Casimir inequalities for a spin-(1, ½, 3/2, ½) Heisenberg strip with four sites, one triangle, one pentagon and one pendant spin per cell

Each cell n ∈ ℤ has spins aₙ, bₙ, cₙ and dₙ of lengths 1, ½, 3/2 and ½ (ħ = 1), and

H = Σₙ [aₙ·bₙ + aₙ·dₙ + dₙ·aₙ₊₁ + bₙ·cₙ + bₙ·bₙ₊₁ + dₙ·dₙ₊₁].

Bound the ground-state energy per cell, e, in exact rationals by adding angular momenta.

Bounds and percentage ranges are rounded outwards (lower ends down, upper ends up). The gap and percentages come from the printed bounds.

Averaged over n, let x = ⟨aₙ·bₙ⟩, y = ⟨aₙ·dₙ + dₙ·aₙ₊₁⟩/2, z = ⟨bₙ·cₙ⟩, u = ⟨bₙ·bₙ₊₁⟩ and v = ⟨dₙ·dₙ₊₁⟩, so that e = x + 2y + z + u + v. A block here is two groups of spins, with one coupling inside each and one between them. The pairs in a group of total length A add up to [A(A + 1) − Σs(s + 1)]/2, and groups of lengths A ≥ B have a scalar product in [−B(A + 1), AB]. A block's lowest level, averaged over its images under the lattice's symmetries, is a linear inequality on the means, and a linear program combines these.

Single bonds give x ≥ −1, y ≥ −1, z ≥ −5/4, u ≥ −3/4 and v ≥ −3/4, so e ≥ −1 − 2 − 5/4 − 3/4 − 3/4 = −23/4 = −5.75.

Blocks of three spins:
- b₁·(a₁ + c₁) ≥ −½×(5/2 + 1), so x + z ≥ −7/4 (the last optimum had −9/4).
- b₂·(b₁ + a₂) ≥ −½×(3/2 + 1), so x + u ≥ −5/4 (was −7/4).
- d₁·(a₁ + a₂) ≥ −½×(2 + 1), so y ≥ −3/4 (was −1).
- With d₁ + d₂ of length 0 or 1, a₂·(d₁ + d₂) + 2 d₁·d₂ is at least 0 − 3/2 = −3/2 or −2 + 1/2 = −3/2, so y + v ≥ −3/4 (was −7/4).
- b₁·(c₁ + b₂) ≥ −½×(2 + 1), so z + u ≥ −3/2 (was −2).
Then e = (1/2)(x + z) + (1/2)(x + u) + y + (y + v) + (1/2)(z + u) ≥ −7/8 − 5/8 − 3/4 − 3/4 − 3/4 = −15/4 = −3.75. An optimal point is x = −3/4, y = −3/4, z = −1, u = −1/2, v = 0.

Blocks of four spins:
- b₁·(a₁ + c₁ + b₂) ≥ −½×(3 + 1), so x + z + u ≥ −2 (was −9/4).
Then e = (x + z + u) + y + (y + v) ≥ −2 − 3/4 − 3/4 = −7/2 = −3.5. An optimal point is x = −1/2, y = −3/4, z = −5/4, u = −1/4, v = 0. Such blocks of five or six gain nothing in x, y, z, u and v alone.

Bring in the uncoupled p = ⟨aₙ·aₙ₊₁⟩ and q = ⟨aₙ·dₙ₊₁ + dₙ·aₙ₊₂⟩/2, which must cancel in the end:
- With d₁ + a₂ + a₃ of length ½, 3/2 or 5/2, 5 d₂·(d₁ + a₂ + a₃) + d₁·a₂ + d₁·a₃ + a₂·a₃ is at least −15/4 − 2 = −23/4, −25/4 − 1/2 = −27/4 or −35/4 + 2 = −27/4, so 11y + 5v + p + q ≥ −27/4.
- With d₁ + a₂ of length ½ or 3/2, −3 a₃·(d₁ + a₂) + 2 d₁·a₂ is at least −3/2 − 2 = −7/2 or −9/2 + 1 = −7/2, so 2y − 3p − 3q ≥ −7/2.
Then e = (x + z + u) + (1/4)(y + v) + (3/20)(11y + 5v + p + q) + (1/20)(2y − 3p − 3q) ≥ −2 − 3/16 − 81/80 − 7/40 = −27/8 = −3.375. An optimal point is x = −1, y = −5/8, z = −3/4, u = −1/4, v = −1/8, p = 3/4, q = 0.

All two-group blocks of up to six among nine consecutive spins (ordered a₁, b₁, c₁, d₁, a₂, …), with 23 unknowns, give e ≥ −3.2033 from 18 inequalities, a separate certificate that is not printed. The uncoupled p and q were picked with hindsight, by trying subsets of the means in this program's certificate.

From above, take products of blocks in which two groups at full length are coupled to their least total spin. The projection theorem gives the moments, and a bond between blocks has their product. Periods of 1 and 2 cells were searched.
- Single spins, repeated every cell: point a₁, c₁ up and b₁, d₁ down. Then x = −1/2, y = −1/2, z = −3/4, u = 1/4 and v = 1/4, so e ≤ −7/4 = −1.75.
- Pairs, repeated every cell: couple c₁ with b₁ to total spin 1, pointing up, so that ⟨b₁·c₁⟩ = −5/4, ⟨cᶻ₁⟩ = 5/4 and ⟨bᶻ₁⟩ = −1/4; couple a₂ with d₁ to total spin ½, pointing up, so that ⟨d₁·a₂⟩ = −1, ⟨aᶻ₂⟩ = 2/3 and ⟨dᶻ₁⟩ = −1/6. Then x = −1/6, y = (−1 − 1/9)/2 = −5/9, z = −5/4, u = 1/16 and v = 1/36, so e ≤ −39/16 = −2.4375.
- Up to five spins, repeated every cell: couple a₁ + c₁ (spin 5/2) with b₁ + d₁ (spin 1) to total spin 3/2, pointing up, so that, for example, ⟨a₁·b₁⟩ = −7/10, ⟨b₁·c₁⟩ = −21/20, ⟨aᶻ₁⟩ = 21/25, ⟨cᶻ₁⟩ = 63/50 and ⟨bᶻ₁⟩ = −3/10. Then x = −7/10, y = (−63/250 − 7/10)/2 = −119/250, z = −21/20, u = 9/100 and v = 9/100, so e ≤ −1261/500 = −2.522.

Numerically, locally translation-invariant density matrices on 9 spins certify e ≥ −2.963 (2 s for the best cluster tried), and a matrix-product state of bond dimension 32 certifies e ≤ −2.908 (2 s). The gap between the rational bounds −3.2033 (from all two-group blocks) and −1261/500 is 0.681, about 23% of |e| ≈ 2.908. By the numerical bounds, the rational lower bound's own error is 35 to 44% of that gap.

The matrix-product state has x = −0.457, y = −0.674, z = −1.110, u = −0.117, v = 0.124, p = 0.592 and q = −0.165 (uncertified). Its excess over −27/8 is the sum of each inequality's slack times its multiplier:

inequality | slack | multiplier | product
x + z + u ≥ −2 | 0.316 | 1 | 0.316
y + v ≥ −3/4 | 0.200 | 1/4 | 0.050
11y + 5v + p + q ≥ −27/4 | 0.383 | 3/20 | 0.057
2y − 3p − 3q ≥ −7/2 | 0.871 | 1/20 | 0.044

These products, from the rounded means, add up to 0.467.

With coupling J on the v bonds, e = x + 2y + z + u + Jv. Keep to coupled pairs. Other blocks then matter too:
- d₂·(d₁ + d₃) ≥ −½×(1 + 1), so v ≥ −1/2.

J | optimal x, y, z, u, v | e ≥
0 to 2 | −1, −3/4, −3/4, −1/4, 0 | −7/2
2 to 4 | −1, −1/4, −3/4, −1/4, −1/2 | −5/2 − (1/2)J